Casimir bounds for V₅ as a centred tetrahedron

All 5 sites are V⁴⁺ (s = 1/2). H = Σ J Sᵢ·Sⱼ over 10 bonds (model values, cm⁻¹):
J = 200 on 1–5, 2–5, 3–5, 4–5
J = 20 on 1–2, 1–3, 1–4, 2–3, 2–4, 3–4
Bound E₀, the lowest of its 32 energies, by splitting H into solvable pieces.

Bounds are rounded outwards (lower ones down, upper ones up). Gaps come from the printed bounds.

If H is a sum of pieces, E₀ is at least the sum of their lowest eigenvalues. S(A) sums the spins on the sites A, so S(A)² = Σ s(s+1) + 2Σ Sᵢ·Sⱼ. Two such spins of sizes a and b, coupled to c (written a ⊗ b → c), have S(A)·S(B) = [c(c+1) − a(a+1) − b(b+1)]/2. Images are under the 24 symmetries generated by (3 4), (1 2) and (2 3).

Minimizing each bond, E₀ ≥ −6×20×(1/2)×(1/2 + 1) − 4×200×(1/2)×(1/2 + 1) = −690. That would need S₁·S(2,3,4,5) = −4×0.75 = −3, below its minimum −1.5.

A star is a site with some of its neighbours. A linear program shares the couplings among stars:
  10 S₁·S(2,3,4,5) ≥ −10×(1/2)×(2 + 1) = −15; likewise S₂·S(1,3,4,5), S₃·S(1,2,4,5) and S₄·S(1,2,3,5)
  190 S₅·S(1,2,3,4) ≥ −190×(1/2)×(2 + 1) = −285
Pairs in several pieces get their full J: 2×10 = 20 on 1–2; 190 + 10 = 200 on 1–5 (and pairs equivalent by symmetry). So E₀ ≥ −4×15 − 285 = −345. No weights do better: ⟨Sᵢ·Sⱼ⟩ = −0.375 on 1–2, 1–3, 1–4, 1–5, 2–3, 2–4, 2–5, 3–4, 3–5, 4–5 obeys all such inequalities at this energy. But it makes S(1…5)² = 3.75 + 2×(−10×0.375) = −3.75, below its minimum 0.75.

Adding cliques:
  10 S(1…5)² ≥ 10×(1/2)×(3/2) = 7.5
  180 S₅·S(1,2,3,4) ≥ −180×(1/2)×(2 + 1) = −270
Pairs in several pieces get their full J: 180 + 20 = 200 on 1–5. Subtract the squares' s(s+1) terms, 50×0.75 = 37.5. So E₀ ≥ 7.5 − 270 − 37.5 = −300. Bicliques such as S(1,2)·S(3,4,5) gain nothing.

S(A)², S(B)² and S(A)·S(B) commute, so mixed pieces are solvable too, bonded or not:
  200 S₅·S(1,2,3,4) + 10 S(1,2,3,4)² is least at 1/2 ⊗ 2 → 3/2: 200×(−1.5) + 10×6 = −240
Subtract the squares' s(s+1) terms, 40×0.75 = 30. So E₀ ≥ −240 − 30 = −270.

Any state's mean energy bounds E₀ from above. A collinear state with 5 down frustrates 1–2, 1–3, 1–4, 2–3, 2–4, 3–4 and gives −4×50 + 6×5 = −170. In a coupled state Sᵢ acts as gᵢS(A) (projection theorem), with g = 1 at first. Joining A to B adds the energy K times the product S(A)·S(B), where K = Σ J gᵢgⱼ over the bonds between them:
  Align S(1,2,3,4) to 2: g = 1/4, inner bonds 6×20×0.25 = 30.
  S(1,2,3,4) with S₅, 2 ⊗ 1/2 → 3/2: product (3.75 − 6 − 0.75)/2 = −1.5, K = 4×200×(1/4) = 200, energy −300.
So E₀ ≤ 30 − 300 = −270, with S = 3/2.

method | certified E₀ | relative gap to −270.00
10 bonds | ≥ −690.00 | 156%
+ 55 stars | ≥ −345.00 | 28%
+ 16 cliques | ≥ −300.00 | 11%
+ 25 bicliques | ≥ −300.00 | 11%
1 piece as above | ≥ −270.00 | 0
SDP, ⟨O†O⟩ ≥ 0 for O linear in the spins (2 moments, <0.1 s) | ≥ −510.01 | 89%
SDP, O quadratic (4 moments, <0.1 s) | ≥ −270.001 | <0.001%
collinear | ≤ −170.00 | 37%
coupled | ≤ −270.00 | 0

The bounds meet: E₀ = −270 cm⁻¹ exactly, and the coupled state minimizes every piece of the last split at once.